Weighted clusters for the spin-1/2 Heisenberg model on a modulated diamond lattice, J = (0.5, 1)

Spins 1/2 sit on an infinite diamond lattice with a periodic pattern of couplings. Its 3D cell has two sites (A1, A2), and A2(1,0,1) is A2 shifted by (1,0,1) cells. Each cell's four bonds form two symmetry classes:
class 1, J₁ = 0.5: A1–A2, A1–A2(1,0,1) (making chains)
class 2, J₂ = 1: A1–A2(0,0,1), A1–A2(0,1,1) (making chains)
H = Σ J Sᵢ·Sⱼ counts each bond once, with ħ = 1. Bound the ground-state energy per site, e.

Bounds are rounded outwards (lower ones down, upper ones up). Unless stated otherwise, gaps and percentages come from the printed numbers.

Let c₁, c₂ be the means of ⟨S·S⟩ over each class. Then e = 0.5 c₁ + c₂. Adding angular momenta shows c₁ + 2c₂ ≥ −5/4 on a three-arm star (A1, A2, A2(0,0,1), A2(0,1,1)). Multiplying by 0.5 gives e ≥ −0.6250.

Any state bounds e from above. These repeat a unit along the given cell vectors, perhaps with commuting or disjoint gates on top, so that interval arithmetic can evaluate them on the infinite lattice.
optimized unit | repeated by | e ≤
two unentangled spins | (1,0,0) (0,1,0) (0,0,1) | −0.375 + 10⁻⁶
two spins with 4 commuting gates exp(−iθSᶻSᶻ), one a bond, in local axes | (1,0,0) (0,1,0) (0,0,1) | −0.4973
one 16-site cluster | (2,−1,1) (1,1,0) (0,2,2) | −0.4834
one 16-site cluster joined by two 4-site and one 2-site gate | (2,−2,0) (1,1,0) (1,0,2) | −0.4973

For Anderson's cluster bound, spread one cell's total couplings, 1 for c₁ and 2 for c₂, over the matching terms in a cluster, to make an operator W. Averaged over its symmetry copies, ⟨W⟩ = 2e in the ground state, so e ≥ λ/2 for its lowest eigenvalue λ. The weights can be tuned, and other terms added with weights that cancel over equivalent places, since neither changes that average. These are six of 44 clusters tried with tuned weights, each the best trade-off of bound and simplicity in its size range, except IV, picked as a weaker contrast:
I, A1 with its four neighbours: A1, A2, A2(1,0,1), A2(0,0,1), A2(0,1,1)
II, A1 with its four neighbours and two further sites: A1, A2, A2(1,0,1), A2(0,0,1), A2(0,1,1), A1(0,1,0), A1(0,−1,0)
III, A1 with its four neighbours and six further sites: A1, A2, A2(1,0,1), A2(0,0,1), A2(0,1,1), A1(0,1,0), A1(0,−1,0), A1(−1,0,0), A1(0,0,1), A1(−1,1,0), A1(0,1,1)
IV, a class-2 bond with its six neighbours and four further sites: A1, A2(0,0,1), A1(0,−1,0), A2(0,1,1), A2, A1(−1,0,0), A1(0,0,1), A2(1,0,1), A2(−1,0,0), A1(1,0,1), A1(−1,0,−1), A2(1,0,2)
V, A1 with its four neighbours and eight further sites: A1, A2, A2(1,0,1), A2(0,0,1), A2(0,1,1), A1(−1,0,0), A1(−1,1,0), A1(0,0,−1), A1(0,−1,−1), A1(0,0,1), A1(0,1,1), A1(0,1,0), A1(0,−1,0)
VI, A1 with its four neighbours and ten further sites: A1, A2, A2(1,0,1), A2(0,0,1), A2(0,1,1), A1(0,1,0), A1(0,−1,0), A1(−1,0,0), A1(0,0,1), A1(−1,1,0), A1(0,1,1), A1(1,0,0), A1(0,0,−1), A1(1,−1,0), A1(0,−1,−1)

The table has certified lower bounds on e, with the number of free weights in brackets. The gap is from a row's best bound to the best trial state's energy, relative to that energy's magnitude, 0.4973.
cluster | sites | bonds by class | equal weights | tuned weights | added pair terms | added four-site terms | gap | seconds
I | 5 | 2+2 | −0.5877 | none free | none free | none free | 18% | <0.1
II | 7 | 2+4 | −0.6762 | −0.5809 (1) | −0.5805 (2) | none free | 17% | <0.1
III | 11 | 6+4 | −0.5850 | −0.5622 (2) | −0.5508 (8) | −0.5504 (56) | 11% | 3
IV | 12 | 8+5 | −0.6836 | −0.5810 (3) | −0.5668 (7) | −0.5666 (40) | 14% | 2
V | 13 | 6+6 | −0.5896 | −0.5558 (5) | −0.5396 (24) | not run | 8.5% | 2
VI | 15 | 6+8 | −0.5845 | −0.5502 (3) | −0.5366 (15) | not run | 7.9% | 14
On VI, tuned weights close 39% of the gap from −0.5845 and added pair terms 16%. The 11 sites of III beat the 12 of IV by 0.0162.

Number the sites of VI from 1 to 15. Each row's terms share its weight evenly.
for | terms | equal weight | mean in a ground state of that W | tuned weight
c₁ | 1–2, 1–3 | 1/3 | −0.209 | 0.6
c₁ | 4–8, 4–9, 5–10, 5–11 | 2/3 | −0.331 | 0.4
c₂ | 1–4, 1–5 | 0.5 | −0.324 | 1.3
c₂ | 2–13, 2–15, 3–12, 3–14 | 1 | −0.483 | 0.3
c₂ | 4–7, 5–6 | 0.5 | −0.468 | 0.4
Equal weights let c₂ be −0.483 on 2–13 but −0.324 on the equivalent 1–4. Tuning gives these two terms the weights 0.075 and 0.65, and both means become −0.421 in a mixture of the tuned W's lowest states. For total Sᶻ = 3/2, 5/2, 7/2, 9/2, 11/2, W's lowest levels are −1.1008, −1.1008, −1.1008, −0.9597, −0.7928, and no other sector goes below the least of them. With these rounded weights, interval Cholesky factorization proves W ≥ −1.1009, so e ≥ −0.5505. The table's −0.5502 comes from a separate certificate, with the weights tuned to seven decimals.

That optimum still tells apart operators that the lattice makes equivalent. Added terms equalize the sets (a), (b) and (c) in turn, each the best of up to four tried, using nine of the twelve further free weights.
set | added terms | mean just before its turn | weight
(a) | S·S on 1–8, 1–9, 1–10, 1–11 | 0.172 | −0.082
(a) | S·S on 1–12, 1–13, 1–14, 1–15 | 0.167 | −0.267
(a) | S·S on 2–4, 2–5, 3–4, 3–5 | 0.183 | 0.018
(a) | S·S on 6–10, 6–11, 7–8, 7–9 | 0.236 | 0.305
(a) | S·S on 6–12, 6–13, 7–14, 7–15 | 0.210 | 0.026
(b) | S·S on 1–6, 1–7 | 0.206 | 0.059
(b) | S·S on 4–5 | 0.206 | −0.199
(b) | S·S on 8–10, 9–11 | 0.243 | 0
(b) | S·S on 12–14, 13–15 | 0.250 | 0.14
(c) | S·S on 2–3 | 0.190 | −0.068
(c) | S·S on 8–9, 10–11 | 0.250 | 0.068
(c) | S·S on 12–13, 14–15 | 0.216 | 0
The five earlier weights are now 0.377, 0.623, 1.141, 0.316, 0.543. With this rounding, W ≥ −1.0749, so e ≥ −0.5375, a gain of 0.013. With unrounded weights, the three steps bring 69.9%, 17.5% and 12.6% of the gain. The table's −0.5366 comes from a separate certificate, with all 15 free weights tuned to seven decimals.

The best lower bound is the table's entry for VI with added pair terms, whose certificate isn't printed. So −0.5366 ≤ e ≤ −0.4973, which is 0.1223 to 0.1616 below the unentangled state's −0.375. Quantum Monte Carlo on 1024 sites at temperature 1/40 gives an uncertified −0.5130 ± 0.0001, 60% of the way from the lower bound to the upper.
uncertified mean | optimum of cluster VI | best trial state | difference × coefficient in e
c₁ | −0.2528 | −0.2406 | 0.0061
c₂ | −0.4101 | −0.3771 | 0.0330
The last column adds up to 0.0391, which differs from cluster VI's gap of 0.0393 owing to rounding.

Retuning cluster V, without added terms, at other values of J₁ gives these bounds, beside its uncertified means:
J₁ | e ≥ | c₁ | c₂
−0.1 | −0.4765 | 0.11 | −0.47
0.1 | −0.4767 | −0.12 | −0.46
0.3 | −0.5089 | −0.20 | −0.45
0.7 | −0.6144 | −0.32 | −0.39
0.9 | −0.6823 | −0.36 | −0.36
1.3 | −0.8379 | −0.41 | −0.30
Used as a trial state at another J₁, the original ground state has energy e + (c₁)(J₁ − 0.5), which can't be below that row's bound. Since e ≤ −0.4973, J₁ = 1.3 gives c₁ ≥ (−0.8379 + 0.4973)/0.8 ≥ −0.426 and J₁ = 0.1 gives c₁ ≤ (−0.4767 + 0.4973)/(−0.4) ≤ −0.051.